Band bottom of a hexagonal array of quantum dots with space group P6₃/mmc

A particle in the infinite continuum has H = −∇²/(4π²) + V. The cell is spanned by two unit vectors 120° apart and a perpendicular one of length 0.8. With centres in fractional coordinates, V = −0.6 in balls of radius 0.26 centred at (1/3, 2/3, 3/4) and (2/3, 1/3, 1/4); and V = 0 elsewhere. Bound its least energy E₀.

Bounds are rounded outwards (lower ones down, upper ones up), and each term in a sum's upper bound is rounded up. Percentage widths come from the printed numbers.

The balls fill f = 2×(4π/3)×0.26³/(0.8×√3/2) ≈ 0.21253 of the cell. So ⟨V⟩ ≈ −0.12752, its variance is σ² ≈ 0.06025, and −0.6 ≤ E₀ ≤ −0.1275. Wave vectors are listed in the reciprocal basis, so exp(2πi G·r) is periodic for integers G = (h, j, l), and |G|² = (4/3)[h² + hj + j² + 1.171875l²]. The ground state is periodic, and every wave but the constant has kinetic energy t = |G|² ≥ 4/3. Temple's bound is ⟨V⟩ − σ²/(4/3 − 0.6 − ⟨V⟩) ≥ −0.1976. Capping all those t at 4/3 lowers H to 4/3 + V minus 4/3 times the projector on the constant. So E is a lower bound if 4/3 + V − E is positive, with harmonic mean at least 4/3. At E = −0.1852 that mean is 1/(0.21253/(4/3 − 0.4148) + 0.78747/(4/3 + 0.1852)) ≈ 1.33342.

The Fourier coefficients are V(G) = V f F S, where F = 3(sin x − x cos x)/x³ at x = 2π|G| × radius, and S is the mean of exp(−2πi G·r) over the centres. Let w sum |V(G)|² over a set of equivalent G, so that by Parseval the w total σ². Among the first shells, it vanishes for (0, 0, 1) and (1, 1, 1). Off the constant, H ≥ t − 0.6, so by the Schur complement any E below 11/15 with Σ w/(t − 0.6 − E) ≤ ⟨V⟩ − E is a lower bound. Try E = −0.1551, with F and w calculated from unrounded values:

G | count | t | x | F | S | w | w/(t − 0.4449) ≤
(1, 0, 0) | 6 | 4/3 | 1.89 | 0.687 | −0.5 | 0.011496 | 0.01294
(1, 0, 1) | 12 | 139/48 | 2.78 | 0.412 | 0.866 | 0.02490 | 0.01016
(1, 1, 0) | 6 | 4 | 3.27 | 0.268 | 1 | 0.007009 | 0.00198
(2, 0, 0) | 6 | 16/3 | 3.77 | 0.137 | −0.5 | 0.000459 | 0.00010
(0, 0, 2) | 2 | 6.25 | 4.08 | 0.070 | −1 | 0.000160 | 0.00003
(2, 0, 1) | 12 | 331/48 | 4.29 | 0.032 | −0.866 | 0.000152 | 0.00003

The remaining 0.01607, or 27% of σ², has t ≥ 91/12 and adds at most 0.00226. The total, 0.02750, is under ⟨V⟩ − E ≥ 0.02758, so E₀ ≥ −0.1551, which beats −0.1852.

In real space, cut out a ball of radius 0.351 around each dot, with a free (Neumann) wall, which can only lower the energy. These don't overlap, and H ≥ 0 between them. At E = −0.2588 the radial solution sin(qr)/r has q ≈ 3.670, no node, and u′/u ≈ −1.245 at r = 0.26. The outer solution, with decay rate 3.1964 and no slope at the wall, has the lower value −1.246 there. Joined, they make a positive u with Hu ≥ Eu, so E₀ ≥ −0.2588, which is no better than −0.1551.

Now keep all waves below t = Λ, and write [g] for a function's matrix in them. Schur's bound subtracts ([V²] − [V]²)/(Λ − 0.6 − E) from [V]. Capping the kinetic energy at Λ replaces [V] by [1/(Λ + V − E)]⁻¹ − Λ + E, since a positive g is at least [1/g]⁻¹. Either way, E is a lower bound if t plus that matrix has no eigenvalue below E.

waves | Λ | Ritz (upper) | Schur | capped | width/(⟨V⟩ − E₀) | time
1 | 4/3 | −0.127 | −0.193 | −0.186 | 269% | 3 ms
21 | 4 | −0.1461 | −0.1544 | −0.1537 | 35% | 5 ms
47 | 6.90 | −0.1487 | −0.1516 | −0.1515 | 13% | 8 ms
149 | 14.1 | −0.14918 | −0.15022 | −0.15019 | 4.6% | 46 ms
393 | 26.9 | −0.14938 | −0.14979 | −0.14979 | 1.9% | 0.4 s
977 | 148/3 | −0.14947 | −0.14964 | −0.14964 | 0.77% | 3.0 s

So −0.14964 ≤ E₀ ≤ −0.14947. The table's percentages take ⟨V⟩ − E₀ as 0.02195. From 149 waves on, the width falls about as Λ^−1.4. The Ritz state has kinetic energy 0.024, and 29% of its weight in the balls, which fill 21%.

Second-order perturbation theory has Σw/t ≈ 0.00862 + 0.00860 + 0.00175 + 0.00009 + 0.00003 + 0.00002, plus at most 0.00212. Its energy, in [−0.1488, −0.1466], is provably too high.

At other strengths:

V scaled by | ⟨V⟩ | capped, one wave | E₀ from 393 waves
−1 | 0.1275 | 0.0923 | [0.10964, 0.10995]
0.25 | −0.0319 | −0.0349 | [−0.03317, −0.03314]
1 | −0.1275 | −0.1852 | [−0.14979, −0.14938]
4 | −0.5101 | −1.5155 | [−0.9512, −0.9437]